Temple–Kato bounds from the top down for a Hulthén potential with exponential terms

A particle in three dimensions has H = −∇² + V with V = −16/(e^r − 1) + 10e^(−r) (ħ²/2m = 1). E₀ < E₁ < … are its levels among s states. Starting from a crude lower bound on E₂, enclose E₁ and then E₀.

Bounds are rounded outwards (lower ones down, upper ones up), and energy variances are rounded up. Gaps and percentages come from the rounded numbers as printed.

On u = rψ, with u(0) = 0, H acts as −u″ + Vu. Put z = 1 − e^(−r) ∈ (0, 1), so that z′ = 1 − z and V = −16/z + 26 − 10z.

Let E₂ mean the edge of the continuum if there is no third level. The Hulthén potential V₀ = −16/z has levels eₙ = −(16 + (n + 1)²)²/(2n + 2)² while (n + 1)² < 16, and a continuum from −16. Since
  V − V₀ − 16 = 10 − 10z = 10(1 − z) ≥ 0
min–max gives E₂ ≥ −625/36 + 16 = −49/36 > −3/2.

Write η for a state's mean energy and σ² for its variance. For χ = (z − 9/40)φ with φ = z e^(−3r), (H + 4)χ = (1/(40z) − 23/20 + 29z/4 − 10z²)φ. Averaging over the normalized φ², ⟨zⁿ⁺¹⟩/⟨zⁿ⟩ = (n + 3)/(n + 9), so ⟨1/z²⟩ = 28, ⟨1/z⟩ = 4, ⟨z⟩ = 1/3, ⟨z²⟩ = 2/15, ⟨z³⟩ = 2/33 and ⟨z⁴⟩ = 1/33. Then
  ‖χ‖² = ⟨81/1600 − 9z/20 + z²⟩ = 81/1600 − 3/20 + 2/15 = 163/4800
  (χ, (H + 4)χ) = ⟨−9/(1600z) + 227/800 − 89z/32 + 19z²/2 − 10z³⟩ = −9/400 + 227/800 − 89/96 + 19/15 − 20/33 = −23/4400
  ‖(H + 4)χ‖² = ⟨1/(1600z²) − 23/(400z) + 337/200 − 687z/40 + 1209z²/16 − 145z³ + 100z⁴⟩ = 7/400 − 23/100 + 337/200 − 229/40 + 403/40 − 290/33 + 100/33 = 857/13200
so η₁ = −4 + (−23/4400)/(163/4800) = −7448/1793 and σ₁² = (857/13200)/(163/4800) − (276/1793)² < 1.89. As (H − E₁)(H + 3/2) ≥ 0, E₁ ≥ −7448/1793 − 1.89/(−3/2 + 7448/1793) > −4.8661.

Now E₁ ≥ −6 serves in Temple's inequality for the lowest level. For u = (1 − z/2)φ with φ = z e^(−7r), (H + 48)u = (1 − 13z/2 + 5z²)φ. Averaging over the normalized φ², ⟨zⁿ⁺¹⟩/⟨zⁿ⟩ = (n + 3)/(n + 17), so ⟨z⟩ = 3/17, ⟨z²⟩ = 2/51, ⟨z³⟩ = 10/969 and ⟨z⁴⟩ = 1/323. Then
  ‖u‖² = ⟨1 − z + z²/4⟩ = 1 − 3/17 + 1/102 = 5/6
  (u, (H + 48)u) = ⟨1 − 7z + 33z²/4 − 5z³/2⟩ = 1 − 21/17 + 11/34 − 25/969 = 121/1938
  ‖(H + 48)u‖² = ⟨1 − 13z + 209z²/4 − 65z³ + 25z⁴⟩ = 1 − 39/17 + 209/102 − 650/969 + 25/323 = 313/1938
so η = −48 + (121/1938)/(5/6) = −77399/1615 and σ² = (313/1938)/(5/6) − (121/1615)² < 0.189. Thus E₀ ≥ −77399/1615 − 0.189/(−6 + 77399/1615) > −47.9296.

Since E₀ ≤ −77399/1615, also (H + 77399/1615)(H − E₁) ≥ 0, and χ gives Kato's E₁ ≤ −7448/1793 + 1.89/(−7448/1793 + 77399/1615) < −4.1107.

So −47.9296 ≤ E₀ ≤ −47.9250, a gap of 0.0096% of the binding energy. Numerically (uncertified) E₀ ≈ −47.92781. On the same scale the lower bound misses it by 0.0037%, and the upper by 0.0059%. The interval −4.8661 ≤ E₁ ≤ −4.1107, around the numerical −4.34762, is 1.7% of the numerical spacing.